Binary alloy on the honeycomb lattice, with V₁, V₂, W₁ and W₂

The infinite honeycomb lattice consists of the integer points (x, y) with x − y not divisible by 3, with metric R² = x² + xy + y². Each site has an occupation n = 0 or 1, and H = Σ V nᵢnⱼ + Σ W nᵢnⱼnₖ, counting each pair once, with couplings labelled by symmetry class. A solute atom has n = 1, and a host atom n = 0. W₁ acts on every image of the triangle (1,0), (2,0), (0,1) (3 per site). W₂ acts on every image of the right triangle (−1,0), (1,0), (0,1) (6 per site).

class | R² | example | pairs per site
1 | 1 | (1,0) to (0,1) | 3/2
2 | 3 | (2,0) to (0,1) | 3

Bound the least energy per site E₀ at each concentration θ from 0 to 1, for (V₁, V₂, W₁, W₂) = (6, −3, −1, 1), (3, 3, −1, −1), (20, 18, −7, 4), (8, 4, 1, 2) and (12, 3, 1, −1).

With spatial averages θ = ⟨n⟩, P = ⟨nᵢnⱼ⟩ and T = ⟨nᵢnⱼnₖ⟩, the energy per site is E = (3/2)V₁P₁ + 3V₂P₂ + 3W₁T₁ + 6W₂T₂. An inequality that holds in every state of a small cluster can be averaged over all the cluster's symmetry images. That makes it a linear constraint on these moments in any configuration, periodic or not. Below, a, b, c, … are the values on a cluster's sites, in order, and brackets give the classes of their pairs. Coexisting domains of two structures attain the chord between their points (θ, E). Kanamori's method proves a chord to be E₀ by writing E minus the chord as a sum of nonnegative terms.

For (6, −3, −1, 1), E = 9P₁ − 9P₂ − 3T₁ + 6T₂. A search of periodic cells suggests these structures, with moments (θ, P₁, P₂, T₁, T₂):
I: the pure host; (0, 0, 0, 0, 0); E = 0
II: solute atoms only where x − y ≡ 1 mod 3 (2-site cell); (1/2, 0, 1/2, 0, 0); E = −9/2
III: the pure solute; (1, 1, 1, 1, 1); E = 3

On the triangle a (1,0), b (2,0), c (0,1) [ab, ac in class 1; abc in T₁], ⟨ab(1−c) + ac(1−b)⟩ = 2P₁ − 2T₁, so L₁ = P₁ − T₁ ≥ 0.
On the right triangle a (−1,0), b (1,0), c (0,1) [bc in class 1; abc in T₂], L₂ = ⟨bc(1−a)⟩ = P₁ − T₂ ≥ 0.
On (−1,0), (1,0), (0,1) [bc in class 1; ac in 2; abc in T₂], L₃ = ⟨c(1−a)(1−b)⟩ = θ − P₁ − P₂ + T₂ ≥ 0.
Chord I–II is exact, as E + 9θ = 3L₁ + 3L₂ + 9L₃ + 12P₁ ≥ 0.
On (1,0), (0,1) [in class 1], L₄ = ⟨(1−a)(1−b)⟩ = 1 − 2θ + P₁ ≥ 0.
Chord II–III is exact, as E − (15θ − 12) = 3L₁ + 3L₂ + 9L₃ + 12L₄ ≥ 0.

A linear program at fixed θ also bounds E₀, starting from the range that the one-site moment leaves each term alone (Fréchet's inequalities). The table gives its bound at the θ of II as larger clusters are admitted, and the gap there, relative to the 39/8 by which II beats a random arrangement with the same θ, which has E = 3/8.

θ | 1/2 | gap
each term alone (Fréchet) | −6 | 31%
plus L on ≤ 3 sites | −9/2 | 0

For (3, 3, −1, −1), E = (9/2)P₁ + 9P₂ − 3T₁ − 6T₂. The candidates are:
I: θ = 0, E = 0
IV: solute atoms only at (0,1), (2,1), with periods (2,2), (−2,4) (8-site 2×2 cell); (1/4, 0, 0, 0, 0); E = 0
V: solute atoms only where x + y ≡ 0 mod 2 (4-site cell); (1/2, 1/6, 1/6, 0, 1/6); E = 5/4
III: θ = 1, E = 9/2

On (−1,0), (1,0), (0,1) [ac in class 2; abc in T₂], L₅ = ⟨ac(1−b)⟩ = P₂ − T₂ ≥ 0.
Chord I–IV is exact, as E = 3L₁ + (3/2)L₂ + (9/2)L₅ + (9/2)P₂ ≥ 0.
On the centred triangle a (1,−1), b (1,0), c (2,0), d (0,1) [ab, bc, bd in 1; ac, ad, cd in 2; abc, abd, bcd in T₁], L₆ = ⟨acd(1−b) + (1−a)(1−b)(1−c)(1−d)⟩ = 1 − 4θ + 3P₁ + 3P₂ − 3T₁ ≥ 0.
Chord IV–V is exact, as E − (5θ − 5/4) = (3/4)L₂ + (21/4)L₅ + (5/4)L₆ + (3/4)T₁ ≥ 0.
On (1,0), (2,0), (0,1) [ab, ac in 1; bc in 2; abc in T₁], L₇ = ⟨(1−a)(1−b)(1−c)⟩ = 1 − 3θ + 2P₁ + P₂ − T₁ ≥ 0.
Chord V–III is exact, as E − ((13/2)θ − 2) = 6L₅ + (1/2)L₆ + (3/2)L₇ ≥ 0.
The formation energies E − (9/2)θ are −9/8 (IV) and −1 (V). At θ = 1/2 the linear program's bound, with Fréchet's inequalities always kept, drops from 5/4 to −5/4 without L₅ and 3/4 without L₆. No other single L matters there.

For (20, 18, −7, 4), E = 30P₁ + 54P₂ − 21T₁ + 24T₂. The candidates are:
I: θ = 0, E = 0
IV: θ = 1/4, E = 0
VI: solute atoms only where x + y ≡ 0 mod 3 (6-site √3×√3 cell); (1/3, 1/9, 0, 0, 0); E = 10/3
VII: solute atoms only where x − y ≡ 1, 2 mod 6 (4-site cell); (1/2, 1/3, 1/6, 1/6, 0); E = 31/2
VIII: host atoms only where y ≡ 0 mod 3 (6-site √3×√3 cell); (2/3, 4/9, 1/3, 2/9, 2/9); E = 32
IX: host atoms only at (0,1), (1,3), with periods (2,2), (−2,4) (8-site 2×2 cell); (3/4, 7/12, 1/2, 5/12, 1/3); E = 175/4
X: host atoms only at (0,1), with periods (3,0), (0,3) (6-site √3×√3 cell); (5/6, 2/3, 2/3, 1/2, 1/2); E = 115/2
III: θ = 1, E = 87

Chord I–IV is exact, as E = 21L₁ + 9P₁ + 54P₂ + 24T₂ ≥ 0.
Chord IV–VI is exact, as E − (40θ − 10) = 10L₆ + 24P₂ + 9T₁ + 24T₂ ≥ 0.
On (2,0), (0,1), (1,2) [all pairs in class 2], the integer N = a+b+c has ⟨N⟩ = 3θ and ⟨N²⟩ = 3θ + 6P₂, so (N−1)(N−2) ≥ 0 gives L₈ = 1 − 3θ + 3P₂ ≥ 0.
On a (1,0), b (2,0), c (0,1), d (2,1), e (0,2), add these lines, whose means follow the arrows:
  −(a + d + e) → −3θ
  ad + ae + de − bc → 2P₂
  abc → T₁
  bcd + bce → 2T₂
Over 2⁵ states the least sum is −1, so L₉ = 1 − 3θ + 2P₂ + T₁ + 2T₂ ≥ 0.
Chord VI–VII is exact, as E − (73θ − 21) = 10L₆ + 2L₈ + 9L₉ + 6T₂ ≥ 0.
On the regular hexagon a (1,0), b (2,0), c (0,1), d (2,1), e (0,2), f (1,2), add:
  2(a + b + c + d + e + f) → 12θ
  −6(ab + ac + bd + ce + df + ef) → −36P₁
  −2(ad + ae + bc + bf + cf + de) → −12P₂
  4(abc + abd + ace + bdf + cef + def) → 24T₁
  abe + abf + acd + acf + adf + aef + bcd + bce + bde + bef + cde + cdf → 12T₂
Over 2⁶ states the least sum is −4, so L₁₀ = 1 + 3θ − 9P₁ − 3P₂ + 6T₁ + 3T₂ ≥ 0.
On the sites of L₁₀, add:
  −4(a + b + c + d + e + f) → −24θ
  ad + ae + bc + bf + cf + de → 6P₂
  abc + abd + ace + bdf + cef + def → 6T₁
  abe + abf + acd + acf + adf + aef + bcd + bce + bde + bef + cde + cdf → 12T₂
Over 2⁶ states the least sum is −10, so L₁₁ = 5 − 12θ + 3P₂ + 3T₁ + 6T₂ ≥ 0.
Chord VII–VIII is exact, as E − (99θ − 34) = 12L₆ + 3L₈ + (2/3)L₁₀ + (11/3)L₁₁ ≥ 0.
On (2,0), (0,1) [in class 2], L₁₂ = ⟨(1−a)(1−b)⟩ = 1 − 2θ + P₂ ≥ 0.
Chord VIII–IX is exact, as E − (141θ − 62) = 12L₆ + 33L₇ + 8L₁₀ + 9L₁₂ ≥ 0.
Chord IX–X is exact, as E − (165θ − 80) = 18L₃ + 33L₇ + 2L₁₀ + 45L₁₂ ≥ 0.
Chord X–III is exact, as E − (177θ − 90) = 24L₃ + 12L₄ + 21L₇ + 57L₁₂ ≥ 0.
The formation energies E − 87θ are −87/4 (IV), −77/3 (VI), −28 (VII), −26 (VIII), −43/2 (IX) and −15 (X). At θ = 2/3 the linear program's bound drops from 32 to 30 without L₆ and 286/9 without L₁₀. No other single L matters there.

For (8, 4, 1, 2), E = 12P₁ + 12P₂ + 3T₁ + 12T₂. The candidates are:
I: θ = 0, E = 0
IV: θ = 1/4, E = 0
XI: solute atoms only where 2x − 5y ≡ 1, 2, 5, 13, 16, 17 mod 24 (16-site cell); (3/8, 0, 1/6, 0, 0); E = 2
XII: solute atoms only at (0,−1), (2,0), (4,0), (−1,1), (0,1), (5,1), (1,2), (0,4), with periods (3,3), (−3,6) (18-site 3×3 cell); (4/9, 2/27, 5/27, 0, 1/27); E = 32/9
XIII: solute atoms only where 4x − y ≡ 1, 2, 4, 11 mod 12 (8-site cell); (1/2, 1/6, 1/6, 0, 1/12); E = 5
XIV: host atoms only where x − y ≡ 1, 5 mod 9 (6-site cell); (2/3, 1/3, 4/9, 1/9, 2/9); E = 37/3
XV: host atoms only where 4x − y ≡ 1, 11 mod 12 (8-site cell); (3/4, 1/2, 1/2, 1/4, 5/12); E = 71/4
X: θ = 5/6, E = 47/2
III: θ = 1, E = 39

Chord I–IV is exact, as E = 12P₁ + 12P₂ + 3T₁ + 12T₂ ≥ 0.
Chord IV–XI is exact, as E − (16θ − 4) = 4L₆ + 15T₁ + 12T₂ ≥ 0.
On a (2,−2), b (3,−2), c (0,−1), d (1,−1), e (3,−1), f (−1,0), g (1,0), k (2,0), l (−1,1), m (0,1), o (2,1), p (0,2), r (1,2), add:
  −6(b + f + r) − 9(a + c + e + l + o + p) − 12(d + g + k + m) → −120θ
  6(ad + cd + ek + ko + lm + mp) + 3(ab + be + cf + fl + or + pr) → 54P₁
  6(ac + eo + lp) + 3(ag + bd + bk + cg + df + eg + fm + gl + go + gp + kr + mr) → 54P₂
  4(dgk + dgm + gkm) − 6(acd + eko + lmp) → −6T₁
  3(abg + ade + adk + aek + agk + bdg + beg + bgk + cdl + cdm + cfg + cgm + clm + deg + dek + dfg + dgl + dlm + fgl + fgm + gkp + gkr + gmo + gmr + gor + gpr + kmo + kmp + kop + mop) → 90T₂
Over 2¹³ states the least sum is −36, so L₁₃ = 6 − 20θ + 9P₁ + 9P₂ − T₁ + 15T₂ ≥ 0.
Chord XI–XII is exact, as E − ((112/5)θ − 32/5) = (8/5)L₆ + (4/5)L₁₃ + (43/5)T₁ ≥ 0.
On the sites of L₉, add:
  −(b + c + d + e) − 2a → −6θ
  ab + ac → 2P₁
  ad + ae → 2P₂
  bcd + bce + bde + cde → 4T₂
Over 2⁵ states the least sum is −2, so L₁₄ = 1 − 3θ + P₁ + P₂ + 2T₂ ≥ 0.
Chord XII–XIII is exact, as E − (26θ − 8) = 2L₆ + 6L₁₄ + 9T₁ ≥ 0.
On the centred triangle a (1,−1), b (1,0), c (2,0), d (0,1) [ab, bc, bd in 1; ac, ad, cd in 2], N = a+b+c+d has ⟨N⟩ = 4θ and ⟨N²⟩ = 4θ + 6P₁ + 6P₂, so (N−2)(N−3) ≥ 0 gives L₁₅ = 3 − 8θ + 3P₁ + 3P₂ ≥ 0.
On the sites of L₁₀, add:
  −2(a + b + c + d + e + f) → −12θ
  −(ab + ac + bd + ce + df + ef) → −6P₁
  2(abc + abd + ace + bdf + cef + def) → 12T₁
  abe + abf + acd + acf + adf + aef + bcd + bce + bde + bef + cde + cdf → 12T₂
Over 2⁶ states the least sum is −6, so L₁₆ = 1 − 2θ − P₁ + 2T₁ + 2T₂ ≥ 0.
Chord XIII–XIV is exact, as E − (44θ − 17) = 6L₇ + L₁₁ + L₁₅ + 3L₁₆ ≥ 0.
Chord XIV–XV is exact, as E − (65θ − 31) = 3L₄ + 21L₇ + 4L₁₀ + L₁₅ ≥ 0.
Chord XV–X is exact, as E − (69θ − 34) = 6L₄ + 21L₇ + 4L₁₀ + 3L₁₂ ≥ 0.
On the sites of L₁, L₁₇ = ⟨a(1−b)(1−c)⟩ = θ − 2P₁ + T₁ ≥ 0.
Chord X–III is exact, as E − (93θ − 54) = 12L₃ + 30L₄ + 24L₁₂ + 3L₁₇ ≥ 0.
The formation energies E − 39θ are −39/4 (IV), −101/8 (XI), −124/9 (XII), −29/2 (XIII), −41/3 (XIV), −23/2 (XV) and −9 (X).

For (12, 3, 1, −1), E = 18P₁ + 9P₂ + 3T₁ − 6T₂. The candidates are:
I: θ = 0, E = 0
IV: θ = 1/4, E = 0
XI: θ = 3/8, E = 3/2
V: θ = 1/2, E = 7/2
XVI: host atoms only at (0,−1), (5,0), (0,1), (2,1), (1,3), (1,5), with periods (3,3), (−3,6) (18-site 3×3 cell); (2/3, 1/3, 4/9, 1/9, 1/3); E = 25/3
XVII: host atoms only at (0,1), (2,1), with periods (2,2), (−2,4) (8-site 2×2 cell); (3/4, 1/2, 1/2, 1/4, 1/2); E = 45/4
III: θ = 1, E = 24

Chord I–IV is exact, as E = 6L₂ + 12P₁ + 9P₂ + 3T₁ ≥ 0.
Chord IV–XI is exact, as E − (12θ − 3) = 6L₂ + 3L₆ + 3P₁ + 12T₁ ≥ 0.
On a cluster of 10 sites, optimized weights (not listed), checked on all 2¹⁰ states, give L₁₈ = 6 − 20θ + 18P₁ + 9P₂ − 10T₁ − 3T₂ ≥ 0.
Chord XI–V is exact, as E − (16θ − 9/2) = (9/2)L₂ + (3/2)L₆ + (1/2)L₁₈ + (25/2)T₁ ≥ 0.
On a (2,−2), b (0,−1), c (1,−1), d (3,−1), e (1,0), f (2,0), g (−1,1), k (0,1), l (2,1), m (0,2), add:
  4(c + f + k) → 12θ
  −4(ce + ef + ek) → −12P₁
  −2(cf + ck + fk) → −6P₂
  6(abc + dfl + gkm) + 3(ace + bce + def + efl + egk + ekm) + 2(cef + cek + efk) → 42T₁
  −3(acd + adf + bcg + bgk + flm + klm) → −18T₂
Over 2¹⁰ states the least sum is 0, so L₁₉ = 2θ − 2P₁ − P₂ + 7T₁ − 3T₂ ≥ 0.
Chord V–XVI is exact, as E − (29θ − 11) = 11L₇ + 2L₁₉ ≥ 0.
On the sites of L₇, ⟨b(1−a)(1−c) + c(1−a)(1−b)⟩ = 2θ − 2P₁ − 2P₂ + 2T₁, so L₂₀ = θ − P₁ − P₂ + T₁ ≥ 0.
Chord XVI–XVII is exact, as E − (35θ − 15) = 6L₂ + 3L₄ + 4L₁₅ + 3L₂₀ ≥ 0.
Chord XVII–III is exact, as E − (51θ − 27) = 21L₄ + 6L₅ + 6L₁₂ + 3L₂₀ ≥ 0.
The formation energies E − 24θ are −6 (IV), −15/2 (XI), −17/2 (V), −23/3 (XVI) and −27/4 (XVII).

The searches whose results were kept took 2 s.